A spin-6 Bose gas with collision energies 3, 8, 6, 0, 0, 0, 5: bounds for all particle numbers

N bosons of spin f = 6 share one spatial mode, so each has 13 states. With n_F the number of pairs of total spin F = 0, 2, 4, 6, 8, 10, 12,
H = 3 n₀ + 8 n₂ + 6 n₄ + 5 n₁₂.
Bound the ground-state energy E_N for every N, and the energy per pair e = lim 2E_N/N².

Bounds are rounded outwards (lower ones down, upper ones up). Pair fractions are rounded to sum to 1.

The energy per pair is linear in the fractions x_F of pairs with each F, and any condensate bounds it from above. In one Zeeman state the x_F are squared Clebsch–Gordan coefficients, and the energies are about 5 for |6⟩, 2.609 for |5⟩, 2.050 for |4⟩, 1.798 for |3⟩, 2.875 for |2⟩, 3.465 for |1⟩ and 3.215 for |0⟩. The lowest has x = (0, 0, 0, 84/323, 24/133, 1485/7429, 1100/3059). Among all superpositions of two Zeeman states, the following have the two lowest interior minima. The state √p |3⟩ + √(1 − p) |−3⟩ has at most (5500/3059) p² + (5500/3059) (1 − p)² + 2.7088 p(1 − p), which is at most 1.577 at p = 1/2. The state √p |5⟩ + √(1 − p) |0⟩ has at most (60/23) p² + 3.2146 (1 − p)² + (280/437) p(1 − p), which is at most 1.599 at p = 0.558. Varying all 13 amplitudes gives e ≤ 1.094, with x ≈ (0.0769, 0, 0, 0.3746, 0, 0.3760, 0.1725).

For k = 1, …, 12, the rank-k multipole's square, N + 2 Σ R_k(F) n_F with the 6j symbol R_k(F) = 13{6 6 F; 6 6 k}, isn't negative. So G_k = Σ R_k(F) x_F ≥ −1/(N − 1), which tends to 0. Minimizing over the x_F under such conditions bounds e from below. Start from e ≥ 0 at x₆ = 1, and each time impose the violated one that gains most. Only the closest runners-up are named, and bounds come from the unrounded minima.
1. G₂ = (770 x₀ + 609 x₂ + 280 x₄ − 105 x₆ − 370 x₈ − 275 x₁₀ + 484 x₁₂)/770 is −3/22 there. Imposing G₂ ≥ 0 gives e ≥ 0.360, at x₀ = 3/25 and x₆ = 22/25. In its place, G₁ (which was −0.50) would give no gain, G₄ (which was −0.27) would give no gain and G₅ (which was −0.17) would give no gain.
2. G₇ = (−106590 x₀ + 36822 x₂ − 6935 x₄ − 8145 x₆ + 8145 x₈ + 29425 x₁₀ + 1089 x₁₂)/106590 is −0.187 there. Imposing G₇ ≥ 0 gives e ≥ 1.044, at x₀ ≈ 0.198, x₁₀ ≈ 0.712 and x₁₂ ≈ 0.090. In its place, G₁ (which was −0.56) would give 0.855, G₅ (which was −0.27) would give 0.855 and G₈ (which was −0.17) would give 0.500.
3. G₃ = (−308 x₀ − 184 x₂ + 19 x₄ + 140 x₆ + 58 x₈ − 132 x₁₀ + 121 x₁₂)/308 is −0.47 there. Imposing G₃ ≥ 0 gives e ≥ 1.093, at x₀ ≈ 0.077, x₆ ≈ 0.375, x₁₀ ≈ 0.376 and x₁₂ ≈ 0.172. In its place, G₉ (which was −0.17) would give 1.093.
All 12 now hold. As Σ x_F = 1,
3 x₀ + 8 x₂ + 6 x₄ + 5 x₁₂ = 6211/5681 + (380177/62491) G₂ + (147339/36179) G₇ + (71834/687401) G₃ + (396901/528770) x₂ + (184534/62491) x₄ + (108477/72358) x₈,
so for every N, (6211/5681) N(N − 1) − (641202/62491) N ≤ 2E_N ≤ 1.094 N(N − 1).

Before rounding, the two sides agree within 10⁻⁵, so no condensate beats the best one found by more than that, while the mean over all pair states is 222/91. Unrounded, the best condensate has, for k ≤ 8, G₁ ≈ 0, G₂ ≈ 0, G₃ ≈ 0, G₄ ≈ 0, G₅ ≈ 0, G₆ ≈ 0.37, G₇ ≈ 0, G₈ ≈ 0.

At finite N, the bounds on E_N are:
N | ≥ (same certificate) | ≥ (linear program at this N) | ≤ (diagonalization) | ≤ (condensate)
4 | −14.0 | 0.0 | 2.5 | 6.6
5 | −14.8 | 0.0 | 6.8 | 11.0
6 | −14.4 | 0.8 | 11.1 | 16.5
8 | −10.5 | 7.6 | 23.1 | 30.7
9 | −6.9 | 13.1 | 30.8 | 39.4